He⁺ in a hard sphere with a square-planar field and a magnetic field

In atomic units and without spin, H = ½(p + A)² − 2/r + 0.04(x⁴ − 6x²y² + y⁴), with A = 0.2(−y, x, 0), in the continuum ball r < 3, with ψ = 0 at its wall. Enclose E, the lowest level with L_z ≡ 3 mod 4 and even parity in z. Levels are counted within that sector.

Bounds are rounded outwards (lower ones and floors down, upper ones up). Gaps come from the printed numbers.

Split off U = 0.04(x⁴ − 6x²y² + y⁴) + 0.02(x² + y²), which is at least −3.24 in the ball. The rest, including 0.2L_z, separates, and local energies bound its first levels:
level | orbital (m) | at least | with U = −3.24
1 | 2p (−1) | −0.423 | −3.663
2 | 4f (−1) | 1.486 | −1.754
3 | 3p (−1) | 1.486 | −1.754
4 | 4f (3) | 2.286 | −0.954
5 | 6h (−5) | 2.931 | −0.309
6 | 6h (−1) | 3.731 | 0.491
7 | 6h (3) | 4.531 | 1.291
8 | 5f (−1) | 4.573 | 1.333
9 | 4p (−1) | 4.573 | 1.333
10 | 5f (3) | 5.373 | 2.133

Try f = r(3 − r)Y(1, −1), where Y(ℓ, m) are normalized spherical harmonics with Condon–Shortley signs.
  (x⁴ − 6x²y² + y⁴)Y(1, −1) = r⁴[−(8√210/315)Y(3, 3) + (4√2310/3465)Y(5, 3) + (4√462/231)Y(5, −5)], and ⟨r⁴⟩ = 189/11.
  (x² + y²)Y(1, −1) = r²[(4/5)Y(1, −1) − (2√14/35)Y(3, −1)], and ⟨r²⟩ = 15/4.
With ⟨½p²⟩ = 7/6 and ⟨1/r⟩ = 7/12, E ≤ 7/6 − 7/6 − 0.2 + 0.06 ≤ −0.140, and the variance is 0.9562. Temple's bound E ≥ ⟨H⟩ − variance/(ρ − ⟨H⟩) needs a floor ρ under level 2 but above ⟨H⟩, and −1.754 is too low.

To raise it, replace U by sU − 3.24(1 − s), so that every level rises with s. A floor ρ for one level then stays valid at larger s. There, each negative root of (H − ρ)v = μ(H − ρ)²v in a basis gives a floor ρ + 1/μ for one of the levels below (Lehmann). With 168 polynomials, and each s chosen beforehand from their Ritz values:
s | floor used | new floors, from level 1 | seconds, given the matrices
0.2 | 2.133 for level 10 | −3.007, −1.103, −1.100, −0.289, 0.357, 1.146, 1.939, 1.987, 2.002 | 0.01
0.4 | 1.939 for level 7 | −2.354, −0.468, −0.446, 0.382, 1.022, 1.794 | 0.01
0.6 | 1.794 for level 6 | −1.704, 0.153, 0.207, 1.055, 1.685 | 0.01
0.75 | 1.685 for level 5 | −1.217, 0.610, 0.696, 1.561 | 0.01
1 | 1.561 for level 4 | −0.409, 1.358, 1.510 | 0.01
With ρ = 1.358 as the floor for level 2, the single function f gives E ≥ −0.1400 − 0.9562/1.498 ≥ −0.78. Four orthogonal functions, each normalized, do better:
function | row of H | row of H² | coefficient
r(3 − r)Y(1, −1) | −0.1400, 0.7164, −0.3168, 0.3345 | 0.9758, 2.8096, −1.2903, 1.7169 | 30
r(3 − r)(r − 15/8)Y(1, −1) | 0.7164, 1.9903, −0.3155, 0.3886 | 2.8096, 12.4536, −2.6889, 3.9187 | −6
r³(3 − r)Y(3, 3) | −0.3168, −0.3155, 2.8312, 0 | −1.2903, −2.6889, 13.7523, −0.3941 | 1
r⁵(3 − r)Y(5, −5) | 0.3345, 0.3886, 0, 4.1112 | 1.7169, 3.9187, −0.3941, 39.7533 | −1
That mixture has ⟨H⟩ ≈ −335.9396/938 ≈ −0.3581, ⟨H²⟩ ≈ 268.2466/938 ≈ 0.2860 and variance 0.158, so −0.451 ≤ E ≤ −0.358.

Lehmann's lower bound is Temple's for the best mixture. Here it and Ritz's upper bound use polynomials in r, x, y and z that vanish at the wall, and Δ ≈ 1.77 is the distance to level 2.
degree | functions | Lehmann from 1.358 | Ritz | gap/Δ | seconds, given the matrices
2 | 1 | −0.78 | −0.13 | 0.37 | 0.004
3 | 2 | −0.47 | −0.35 | 0.068 | 0.005
4 | 5 | −0.420 | −0.393 | 0.015 | 0.004
5 | 8 | −0.412 | −0.394 | 0.010 | 0.005
6 | 14 | −0.4099 | −0.4050 | 0.0028 | 0.005
8 | 30 | −0.40894 | −0.40855 | 2.2e-4 | 0.004
10 | 55 | −0.408771 | −0.408682 | 5.0e-5 | 0.006
12 | 91 | −0.4087330 | −0.4087263 | 3.8e-6 | 0.009
15 | 168 | −0.40872742 | −0.40872705 | 2.1e-7 | 0.02
The first floor, −1.754, is below E itself.

The best function has ⟨x⁴ − 6x²y² + y⁴⟩ ≈ −1.49 (f has 0) and ⟨x² + y²⟩ ≈ 2.16 (f has 3.00), and its largest weights are 0.9905 on Y(1, −1), 0.0053 on Y(3, 3), 0.0040 on Y(5, −5), 5.8e-5 on Y(3, −1) and 4.7e-5 on Y(5, 3) (uncertified).

Scaling the applied fields:
factor | steps in s | level 2's floor before | after | lower | upper
0.1 | 1 | 1.342 | 1.656 | −0.24212 | −0.24211
0.3 | 1 | 0.654 | 1.596 | −0.28117 | −0.28116
0.7 | 4 | −0.722 | 1.467 | −0.35585 | −0.35584
1 | 5 | −1.754 | 1.358 | −0.40873 | −0.40872
1.3 | 5 | −2.786 | 0.661 | −0.45925 | −0.45924